The 5gσ level of SiF²²⁺ at R = 1 bohr

An electron in ℝ³ has H = −½Δ − 14/r_A − 9/r_B in atomic units, with A and B fixed 1 apart. In ξ = r_A+r_B and η = r_B−r_A, 5gσ has axial angular momentum m = 0, no node in ξ and 4 nodes in η. We enclose the 5gσ eigenvalue E.

Bounds are rounded outwards (lower ones down, upper ones up). Gaps and percentages come from the printed numbers, unless stated otherwise.

At R = 0 the level is the 5g state of charge 23, at −529/50. 1sσ, 2pσ, 3dσ, 4fσ and 5gσ never cross, so at large R they end at −98 (n = 1 on A), −81/2 (n = 1 on B), −49/2 (n = 2 on A), −98/9 (n = 3 on A) and −81/8 (n = 2 on B), 5gσ with parabolic numbers n₁ = 0, n₂ = 1.

With E = −2p², 2r_Ar_B(H−E) splits into
X = −∂(ξ²−1)∂ + p²(ξ²−1) − 23ξ on ξ > 1 and Y = −∂(1−η²)∂ + p²(1−η²) − 5η on |η| < 1.
Let α be X's lowest eigenvalue, and β Y's fifth. Both grow with p, and they cancel at the p of 5gσ. So any p and λ with α ≥ λ ≥ −β prove E ≥ −2p², and the reverse inequalities prove the reverse.

For a lower bound take p = 2.58 and λ = −23.4, and put ν = 23/2p = 575/129 and x = 5.16(ξ−1). Expand in Laguerre functions, f = e^(−x/2) Σ cₖLₖ(x). X is the diagonal 10.32(k+1/2) − ν(ν−1) − 23, plus D†D with D = x d/dx + x/2 − 446/129. D†D is a sum of squares that link neighbouring k. Dropping the squares that reach k ≥ 3 can only lower X + 23.4. It leaves a diagonal tail ≥ 21.1 and this form, exact in the proof and rounded here:
−9.851c₀² + 0.4693c₁² + 10.79c₂² + (3.457c₀ + c₁)² + (2.457c₁ + 2c₂)².
Gaussian elimination, here and below on the exact form, gives the pivots 2.10 (c₀), 1.82 (c₁), 1.54 (c₂). Each negative one counts an eigenvalue under λ, and with no negative pivot, α ≥ −23.4.

On series Σ (2l+1)uₗPₗ(η) of Legendre polynomials, Y − 23.4 has the form Σ [(2l+1)(l²+l−28.4)uₗ² + 5(l+1)(uₗ−uₗ₊₁)² + 6.6564(l+1)(l+2)(uₗ−uₗ₊₂)²/(2l+3)]. Dropping the squares that reach l ≥ 8 leaves a tail ≥ 43.6 and this symmetric 8×8 band matrix:
l | diagonal | to l+1 | to l+2 | pivot
0 | −18.96 | −5 | −4.438 | −19.0
1 | −56.21 | −10 | −7.988 | −54.9
2 | −71.15 | −15 | −11.41 | −68.7
3 | −57.02 | −20 | −14.79 | −53.1
4 | −1.035 | −25 | −18.15 | 6.77
5 | 108.9 | −30 | −21.51 | 53.6
6 | 260.0 | −35 | – | 80.3
7 | 470.5 | – | – | 403
With 4 negative pivots, β ≥ 23.4 and E ≥ −2(2.58)² ≥ −13.32.

For an upper bound keep every square, but set the coefficients with k ≥ 3 or l ≥ 8 to zero, which can only raise α and β. At p = 2.55, λ = −23.5 and ν = 230/51, X + 23.5 gives
−10.23c₀² − 0.02853c₁² + 10.17c₂² + (3.510c₀ + c₁)² + (2.510c₁ + 2c₂)² + (1.510c₂)²,
which is about −1.3 at (c₀, c₁, c₂) = (5, −3, 1), so α < −23.5. Y − 23.5 gives Σ [(2l+1)(l²+l−28.5)uₗ² + 5(l+1)(uₗ−uₗ₊₁)² + 6.5025(l+1)(l+2)(uₗ−uₗ₊₂)²/(2l+3)]:
l | diagonal | to l+1 | to l+2 | pivot
0 | −19.17 | −5 | −4.335 | −19.2
1 | −56.70 | −10 | −7.803 | −55.4
2 | −72.02 | −15 | −11.15 | −69.6
3 | −58.25 | −20 | −14.45 | −54.4
4 | −2.619 | −25 | −17.73 | 4.99
5 | 107.0 | −30 | −21.01 | 28.3
6 | 282.5 | −35 | – | −148
7 | 536.0 | – | – | 603
With 5 negative pivots, β < 23.5 and E < −13.00.

Keeping N Laguerre and L Legendre terms, and tuning p, gives these bounds on E. The spreads are the distances between the two bounds on α, and on β, at the true p.
N | L | α spread | β spread | lower | upper | gap/(−E) | time
0 | 0 | – | – | −55.8 | none | – | 6 ms
2 | 6 | 2 | 2 | −16.1 | −12.5 | 27% | 9 ms
3 | 8 | 0.06 | 0.02 | −13.188 | −13.113 | 0.57% | 9 ms
4 | 10 | 0.0001 | 3×10⁻⁵ | −13.12970 | −13.12953 | 0.0013% | 8 ms
5 | 12 | 3×10⁻⁷ | 1×10⁻⁸ | −13.12958352 | −13.12958326 | 2.0×10⁻⁶% | 9 ms
The first row, with no squares, solves 2p + 11.5/p − 132.25/p² = 8. With long cuts but one whole group of squares omitted, the bound is −21.1 without D†D (61% too low), −19.9 without 5(1−η) (52% too low) and −19.7 without p²(1−η²) (50% too low).

Uncertified, the eigenfunctions of X and Y for 5gσ have ⟨ξ⟩ = 1.551, ⟨ξ²⟩ = 2.597, ⟨η⟩ = −0.057 and ⟨η²⟩ = 0.487. So ⟨1/r_A⟩ = 2(1.551 − 0.057)/(2.597 − 0.487) = 1.42, ⟨1/r_B⟩ = 2(1.551 + 0.057)/(2.597 − 0.487) = 1.52. Their unrounded values give ⟨−½Δ⟩ = 20.4 and, by the virial theorem, dE/dR = −7.3.

Changing the number of ξ nodes from 0, cuts that reach a gap of 0.01% before rounding give:
level | ξ, η nodes | p | N | L | E
5gσ | 0, 4 | 2.6 | 4 | 9 | [−13.131, −13.129]
6gσ | 1, 4 | 2.1 | 5 | 9 | [−8.8292, −8.8286]
7gσ | 2, 4 | 1.8 | 6 | 9 | [−6.3194, −6.3187]
8gσ | 3, 4 | 1.5 | 8 | 8 | [−4.7419, −4.7414]
9gσ | 4, 4 | 1.4 | 12 | 8 | [−3.6880, −3.6877]
Written as −529/(2(n−δ)²), their midpoints have the quantum defects δ ≈ 0.512, 0.527, 0.530, 0.531 and 0.531.